Casimir bounds for a Heisenberg magnet in a field on an infinite stub chain

Site i has spin sᵢ and spin vector Sᵢ (ħ = 1). H is the sum of h over all shifts of the site numbers by multiples of 3. Enclose the ground-state energy per cell, e₀, for
  (a) h = S₁·S₂ + S₁·S₃ + 2S₃·S₄ − (3/2)(S₁ᶻ + S₂ᶻ + S₃ᶻ), with all spins 1/2
  (b) h = S₁·S₂ + 2S₁·S₃ + S₃·S₄ − (3/2)(S₁ᶻ + S₂ᶻ + S₃ᶻ), with spin 1/2 on sites 1 and 3; 3/2 on site 2
  (c) h = S₁·S₂ + S₁·S₃ + 5S₃·S₄ − 4(S₁ᶻ + S₂ᶻ + S₃ᶻ), with all spins 1/2

Bounds are rounded outwards (lower ones down, upper ones up). Percentages come from the rounded numbers as printed.

(a) Giving each term its own lowest eigenvalue, e₀ ≥ −21/4. Larger blocks can do better, and the addition of angular momenta solves some of them. Translates of a term count as the same term.

If the spins of two groups of sites add up to p ≥ q, the scalar product of their spin vectors is at least −q(p + 1). Two groups of sites whose spins add up to p and q have, at total spin S, a scalar product of at least [S(S+1) − p(p+1) − q(q+1)]/2. When a block's field μ equals one of its allowed values of S, S(S+1)/2 − μS is least there. Allowing single bonds to take shares of the field, write h as the sum of the left sides in
  (1/2)(−S₂ᶻ) ≥ −1/4
  −S₃ᶻ ≥ −1/2
  2S₄·S₃ ≥ −2·(1/2)·(3/2) = −3/2
  S₁·S₂ − (S₁ + S₂)ᶻ ≥ (2 − 2·(3/4))/2 − 1 = −3/4
  (1/2)S₁·S₃ ≥ −(1/2)·(1/2)·(3/2) = −3/8
  (1/2)[S₁·S₃ − (S₁ + S₃)ᶻ] ≥ (1/2)[(2 − 2·(3/4))/2 − 1] = −3/8
The shared terms add up: −1/2 − 1 = −3/2 for S₂ᶻ; −1 − 1/2 = −3/2 for S₃ᶻ, S₁ᶻ; 1/2 + 1/2 = 1 for S₁·S₃. So e₀ ≥ −15/4 = −3.75.

Allowing stars (a site with some of its neighbours), write h as the sum of the left sides in
  S₄·(S₃ + S₅) − (3/2)(S₃ + S₄ + S₅)ᶻ ≥ (15/4 − 3/4 − 2)/2 − 9/4 = −7/4
  S₄·(S₃ + S₆) ≥ −(1/2)·2 = −1
Here 1 + 1 = 2 for S₃·S₄; −1·(3/2) = −3/2 for S₁ᶻ, S₃ᶻ, S₂ᶻ. So e₀ ≥ −11/4 = −2.75.

For an upper bound, take the state, repeated every three sites, with
  S₃ + S₅ (spin 1) and S₄ coupled to spin 1/2 up, with scalar product −1 and ⟨S₃ᶻ⟩ = ⟨S₅ᶻ⟩ = 1/3, ⟨S₄ᶻ⟩ = −1/6
In a group of sites at its largest spin p, Sᵢ acts as sᵢ/p times the group's spin, and an inner bond gives sᵢsⱼ. The moments follow from a rule: if spins p and q are coupled to total spin S with Sᶻ = S, the first has the mean z component [S(S+1) + p(p+1) − q(q+1)]/(2S + 2). A bond between separate factors of the state gives ⟨Sᵢᶻ⟩⟨Sⱼᶻ⟩. This gives ⟨h⟩ = −1/2 + (−1/6)·(1/3) + 2·(−1/2) − (3/2)·(1/2) = −83/36 ≤ −2.3055.

Hence −2.75 ≤ e₀ ≤ −2.3055, a gap of 19% of the trial energy's depth below the spectrum's mean (at 0). A ring of 12 sites gives −2.455 (uncertified).

(b) Term by term, e₀ ≥ −29/4.

Allowing single bonds to take shares of the field, write h as the sum of the left sides in
  (3/2)(−S₃ᶻ) ≥ −3/4
  S₄·S₃ ≥ −(1/2)·(3/2) = −3/4
  (1/4)S₁·S₂ ≥ −(1/4)·(1/2)·(5/2) = −5/16
  (3/4)[S₁·S₂ − 2(S₁ + S₂)ᶻ] ≥ (3/4)[(6 − 3/4 − 15/4)/2 − 4] = −39/16
  2S₁·S₃ ≥ −3/2
Here 1/4 + 3/4 = 1 for S₁·S₂; −(3/4)·2 = −3/2 for S₁ᶻ, S₂ᶻ. So e₀ ≥ −23/4 = −5.75.

Allowing stars, write h as the sum of the left sides in
  (2/5)S₁·S₃ ≥ −(2/5)·(1/2)·(3/2) = −3/10
  (3/5)S₄·(S₃ + S₆) ≥ −(3/5)·(1/2)·2 = −3/5
  (3/5)[S₁·(S₂ + S₃) − (5/2)(S₁ + S₂ + S₃)ᶻ] ≥ (3/5)[(35/4 − 3/4 − 6)/2 − 25/4] = −63/20
  (2/5)S₄·(S₃ + S₅ + S₆) ≥ −(2/5)·(1/2)·(7/2) = −7/10
Here 2/5 + 3/5 + 3/5 + 2/5 = 2 for S₁·S₃; 3/5 + 2/5 = 1 for S₃·S₄, S₁·S₂; −(3/5)·(5/2) = −3/2 for S₁ᶻ, S₂ᶻ, S₃ᶻ. So e₀ ≥ −19/4 = −4.75.

For an upper bound, take the state, repeated every three sites, with
  S₂ + S₃ (spin 2) and S₁ coupled to spin 3/2 up, with scalar product −3/2 and ⟨S₁ᶻ⟩ = −3/10, ⟨S₂ᶻ⟩ = 27/20, ⟨S₃ᶻ⟩ = 9/20
This gives ⟨h⟩ = −9/8 + 2·(−3/8) + (9/20)·(−3/10) − (3/2)·(3/2) = −4.26.

Hence −4.75 ≤ e₀ ≤ −4.26, a gap of 12% of the trial energy's depth below the spectrum's mean (at 0). A ring of 9 sites gives −4.385.

(c) Term by term, e₀ ≥ −45/4.

Allowing single bonds to take shares of the field, write h as the sum of the left sides in
  3(−S₂ᶻ) ≥ −3/2
  −S₃ᶻ ≥ −1/2
  3S₄·S₃ ≥ −3·(1/2)·(3/2) = −9/4
  2[S₄·S₃ − (S₃ + S₄)ᶻ] ≥ 2[(2 − 2·(3/4))/2 − 1] = −3/2
  S₁·S₂ − (S₁ + S₂)ᶻ ≥ (2 − 2·(3/4))/2 − 1 = −3/4
  S₁·S₃ − (S₁ + S₃)ᶻ ≥ −3/4
Here −3 − 1 = −4 for S₂ᶻ; −1 − 2 − 1 = −4 for S₃ᶻ; 3 + 2 = 5 for S₃·S₄; −2 − 1 − 1 = −4 for S₁ᶻ. So e₀ ≥ −29/4 = −7.25.

Allowing stars, write h as the sum of the left sides in
  (5/2)(−S₂ᶻ) ≥ −5/4
  (1/2)S₄·S₃ ≥ −(1/2)·(1/2)·(3/2) = −3/8
  (5/2)[S₄·S₃ − (S₃ + S₄)ᶻ] ≥ (5/2)[(2 − 2·(3/4))/2 − 1] = −15/8
  S₄·(S₃ + S₅) − (3/2)(S₃ + S₄ + S₅)ᶻ ≥ (15/4 − 3/4 − 2)/2 − 9/4 = −7/4
  S₄·(S₃ + S₆) ≥ −1
Here −5/2 − 1·(3/2) = −4 for S₂ᶻ, S₁ᶻ, S₃ᶻ; 1/2 + 5/2 + 1 + 1 = 5 for S₃·S₄. So e₀ ≥ −25/4 = −6.25.

For an upper bound, take the state, repeated every three sites, with
  the singlet S₃·S₄ = −3/4
  S₂ᶻ = 1/2
This gives ⟨h⟩ = 5·(−3/4) − 4·(1/2) = −23/4 = −5.75.

Hence −6.25 ≤ e₀ ≤ −5.75, a gap of 8.7% of the trial energy's depth below the spectrum's mean (at 0). A ring of 12 sites gives −5.815.